Pairing of 27 active nucleons in orbits of a spherical Nilsson potential: quasi-spin bounds

Above a frozen core, the model keeps five levels (0j15/2, 0i11/2, 1g9/2, 0k17/2, 1g7/2) at ε = 0, 0.4, 1.5, 5.5, 5.8 MeV, with room for 8, 6, 5, 9, 4 time-reversed pairs. Of the 27 nucleons, one in 1g9/2 stays unpaired (seniority 1), and its fixed energy 1.5 is left out. With p_j pairs in level j, and S₊ = Σ S_j₊ creating a pair in any state,
H = 0.8 p₂ + 3 p₃ + 11 p₄ + 11.6 p₅ − G S₊S₋, G = 0.3 MeV.
Bound the lowest energy E in this sector.

Bounds are rounded outwards (lower ones down, upper ones up), and the terms that go into them to the safe side. Gaps come from the printed numbers, unless stated otherwise.

Blocking leaves Ω = 8, 6, 4, 9, 4 places for 13 pairs. The levels are quasi-spins 4, 3, 2, 9/2, 2, with S_j₊S_j₋ = p_j(Ω_j − p_j + 1). The Fermi sea p = (8, 5, 0, 0, 0) gives E ≤ 4 − 0.3·(8·1 + 5·2) = −1.4. The total quasi-spin is ≤ 31/2, so its Casimir gives S₊S₋ ≤ 13·19 = 247 and E ≥ 4 − 0.3·247 = −70.1. The state φ that attains 247 fills each level to 13/31, and has energy (13/31)·162.2 − 74.1 ≤ −6.08.

Schur complement. The state φ draws 13 of 31 places without replacement, so its energy variance is (13·18/30)·[1667.08/31 − (162.2/31)²] ≤ 205.922. Orthogonal to φ the quasi-spin is ≤ 29/2, so S₊S₋ ≤ 12·18 and H ≥ 4 − 0.3·216 = −60.8. With φ's energy rounded down, the lower root of (−6.081 − E)(−60.8 − E) = 205.922 gives E ≥ −64.34.

Cauchy–Schwarz. With weights w = 0.3, 0.22, 0.16, 0.21, 0.11 of sum 1, S₊S₋ ≤ Σ S_j₊S_j₋/w_j, so H ≥ Σ f_j(p_j) with convex f_j:
f₁ = −(0.3/0.3) p(9 − p), increments −8.00, −6.00, −4.00, −2.00, 0, 2.00, 4.00, 6.00
f₂ = 0.8 p − (0.3/0.22) p(7 − p), increments −7.38, −4.65, −1.93, 0.80, 3.53, 6.25
f₃ = 3 p − (0.3/0.16) p(5 − p), increments −4.50, −0.75, 3.00, 6.75
f₄ = 11 p − (0.3/0.21) p(10 − p), increments −1.86, 1.00, 3.86, 6.71, …, 21.00
f₅ = 11.6 p − (0.3/0.11) p(5 − p), increments 0.69, 6.15, 11.60, 17.05
The 13 smallest increments end at 0.80 (next: 1.00) and give p = (5, 4, 2, 1, 1), so E ≥ −20 − 13.164 − 5.25 − 1.858 + 0.69 ≥ −39.59.

Barta. No off-diagonal element of H is positive, so E is at least the least local energy Hψ/ψ of any ψ > 0. With the amplitude Π x_j^p_j on each placement of the 13 pairs, Hψ/ψ = Σ 2ε_j p_j − G[13 + (Σ p_j/x_j)(Σ (Ω_j − p_j) x_j)]. For x = 1, 0.9, 0.65, 0.36, 0.36, the five lowest of the 1,120 fillings p and the highest are
(8, 5, 0, 0, 0): 4 − 0.3·(13 + 13.556·8.18) ≥ −33.17
(8, 1, 4, 0, 0): 12.8 − 0.3·(13 + 15.265·9.18) ≥ −33.14
(7, 2, 4, 0, 0): 13.6 − 0.3·(13 + 15.377·9.28) ≥ −33.11
(6, 3, 4, 0, 0): 14.4 − 0.3·(13 + 15.488·9.38) ≥ −33.09
(8, 4, 1, 0, 0): 6.2 − 0.3·(13 + 13.983·8.43) ≥ −33.07
(7, 0, 0, 2, 4): 68.4 − 0.3·(13 + 23.667·11.52) ≥ −17.30
So E ≥ −33.17.

Two-level pieces. Write H as a sum of four pieces, each with one step of the spectrum and a share of G, so that E is at least the sum of their minima. With q pairs above level k, a piece is tridiagonal in q, for two quasi-spins that Perron–Frobenius makes maximal.
k | piece | quasi-spins | q | lowest ≥
1 | 0.8 q − 0.018 S₊S₋ | 4, 23/2 | 5 to 13 | 1.603
2 | 2.2 q − 0.066 S₊S₋ | 7, 17/2 | 0 to 13 | −5.247
3 | 8 q − 0.213 S₊S₋ | 9, 13/2 | 0 to 13 | −26.102
4 | 0.6 q − 0.003 S₊S₋ | 27/2, 2 | 0 to 4 | −0.597
Piece 4 has diagonal (−0.585, 0.012, 0.621, 1.242, 1.875) and off-diagonal −0.003·(√780, √1152, √1122, √720). Shifted by 0.597, its pivots are 0.0120, 0.0240, 0.786, 1.83, 2.5 > 0.
Summing all four, E ≥ −30.35.

The projected BCS state (S₁₊ + 0.91 S₂₊ + 0.69 S₃₊ + 0.29 S₄₊ + 0.27 S₅₊)¹³|blocked⟩/13! has a squared norm of about 4716, the t¹³ coefficient of (1 + t)⁸ (1 + 0.8281 t)⁶ (1 + 0.4761 t)⁴ (1 + 0.0841 t)⁹ (1 + 0.0729 t)⁴. It has ⟨p⟩ ≈ 5.44, 3.82, 1.98, 1.26, 0.494 and, from unrounded values, Σ 2ε_j⟨p_j⟩ ≤ 28.6013 and ⟨S₊S₋⟩ ≥ 185.3128, so E ≤ 28.6013 − 0.3·185.3128 ≤ −26.992. Barta's least and greatest local energies Hψ/ψ for a converged ψ > 0 (1,120 components, 30 ms) give −27.025 ≤ E ≤ −27.024, with ⟨p⟩ ≈ 5.46, 3.82, 1.98, 1.23, 0.502. That upper bound is a gain of 25.624 MeV on the sea, of which this projected state misses 0.12%.

The column G = 0.3 gives the gap from each lower bound above to −27.024, as a share of that gain. The other two use their own gains, and retuned, unrounded bounds.
method | G = 0.075 | G = 0.3 | G = 1.2 | time
Casimir | 1691% | 168% | 27% | <1 ms
Schur | 1780% | 146% | 13% | <1 ms
Cauchy–Schwarz | 143% | 49% | 27% | 30 ms
Barta | 173% | 24% | 1.5% | 40 ms
two-level pieces | 243% | 13% | 0.47% | 70 ms